Rydberg blockade on an elongated square bipyramid, at detuning Δ = 3

Among 10 atoms, the blockaded pairs are 1–2, 1–4, 1–5, 1–9, 2–3, 2–6, 2–9, 3–4, 3–7, 3–9, 4–8, 4–9, 5–6, 5–8, 5–10, 6–7, 6–10, 7–8, 7–10, 8–10. No such pair may be doubly excited. In units of half the Rabi frequency, H = −Σ σˣᵢ − Δk on the allowed configurations, where k counts excited atoms and Δ = 3. Bound the lowest energy E₀.

Bounds, including those on Hψ/ψ, ⟨k⟩ and the cliques' levels, are rounded outwards (lower ones down, upper ones up). Widths come from the printed bounds.

Keeping the blockade only inside the cliques {1,4}, {2,3,9}, {5,8}, {6,7,10} enlarges the space, which can only lower the energy. Each clique is then a superatom whose drive grows as √size, with lowest level −(3 + √(9 + 4×3))/2 > −3.792 and −(3 + √(9 + 4×2))/2 > −3.562, so E₀ ≥ −2×3.792 − 2×3.562 = −14.708.

Off-diagonal elements are ≤ 0, so E₀ ≥ min Hψ/ψ for any ψ > 0 (Barta). The N(k) configurations with k excitations leave at most F(k) atoms free to be excited. Take ψ = 1.47ᵏ. Then Hψ/ψ (last column) is lowest for an excited set that leaves the most free:
k | N | such a set | its free atoms | F | −k/1.47 − 3k − 1.47F ≥
0 | 1 | {} | {1…10} | 10 | −14.7
1 | 10 | {1} | {3,6,7,8,10} | 5 | −11.04
2 | 25 | {1,3} | {6,8,10} | 3 | −11.78
3 | 12 | {1,3,6} | {8} | 1 | −12.52
4 | 2 | {1,3,6,8} | {} | 0 | −14.73
So this ψ gives E₀ ≥ −14.73. From above, ψ = 4.6ᵏ weights the rows by N×21.16ᵏ ≈ 1, 212, 11,194, 113,692, 400,952. The unrounded weights give ⟨k⟩ ≥ 3.740, so E₀ ≤ −(3 + 2/4.6)⟨k⟩ ≤ −12.84.

Now let ψ be any function of k. Barta gives E₀ ≥ −13.37 if every ratio r(k) = ψ(k+1)/ψ(k) has F(k)r(k) ≤ 13.37 − 3k − k/r(k−1). Rounding each down:
  r(0) = 13.37/10 → 1.337
  r(1) = (13.37 − 3 − 1/1.337)/5 → 1.924
  r(2) = (13.37 − 6 − 2/1.924)/3 → 2.11
  r(3) = (13.37 − 9 − 3/2.11)/1 → 2.948
and finally 13.37 − 12 − 4/2.948 ≈ 0.013 ≥ 0. This is a tridiagonal eigenproblem with squared off-diagonals (k+1)F(k) = 10, 10, 9, 4. Rayleigh's upper bound replaces F(k) by its mean (k+1)N(k+1)/N(k), giving 10, 2²×25/10 ≈ 10.0, 3²×12/25 ≈ 4.32, 4²×2/12 ≈ 2.67.

Or each excited atom brings its own factor:
atoms | neighbours | factor | true occupation ≈
1…8 | 1: {2,4,5,9} | 1.73 | 0.46
9, 10 | 9: {1,2,3,4} | 0.24 | 0.001
Of the 50 configurations, none is worse than the first of these three:
  {9,10} excited, none free: −6 − 2/0.24 ≥ −14.334
  {9} excited, {5,6,7,8,10} free: −3 − 1/0.24 − 4×1.73 − 0.24 ≥ −14.327
  {5,7,9} excited, none free: −9 − 2/1.73 − 1/0.24 ≥ −14.323
So E₀ ≥ −14.334, against −14.73 with one factor.

Barta's and Rayleigh's bounds, each optimized separately, with parameters counted after symmetry and widths relative to the 1.21677 that driving provably gains below −12:
  ψ(k), from the two tridiagonal eigenvalues (4 parameters): [−13.3616, −12.8580], 41%
  a factor per excited atom (2 parameters): [−14.3135, −13.1530], 95.4%
  × a function of k (5 parameters): [−13.2601, −13.1625], 8.0%
  × a factor per free atom (7 parameters): [−13.2228, −13.2166], 0.51%
  × second-neighbour pair factors (9 parameters): [−13.21770, −13.21676], 0.077%
  eigenvector (all 50 configurations): [−13.21678, −13.21677]

Eigenvectors also give E₀ ≥ −12.309 at Δ = 2.75 and −14.1362 at 3.25. By concavity in Δ, the ground state's ⟨k⟩ lies between 4(13.21677 − 12.309) = 3.63108 and 4(14.1362 − 13.21677) = 3.67772. So a measurement finds one of the 2 maximum independent sets with probability ≥ ⟨k⟩ − 3 ≥ 0.63108 (numerically 0.70).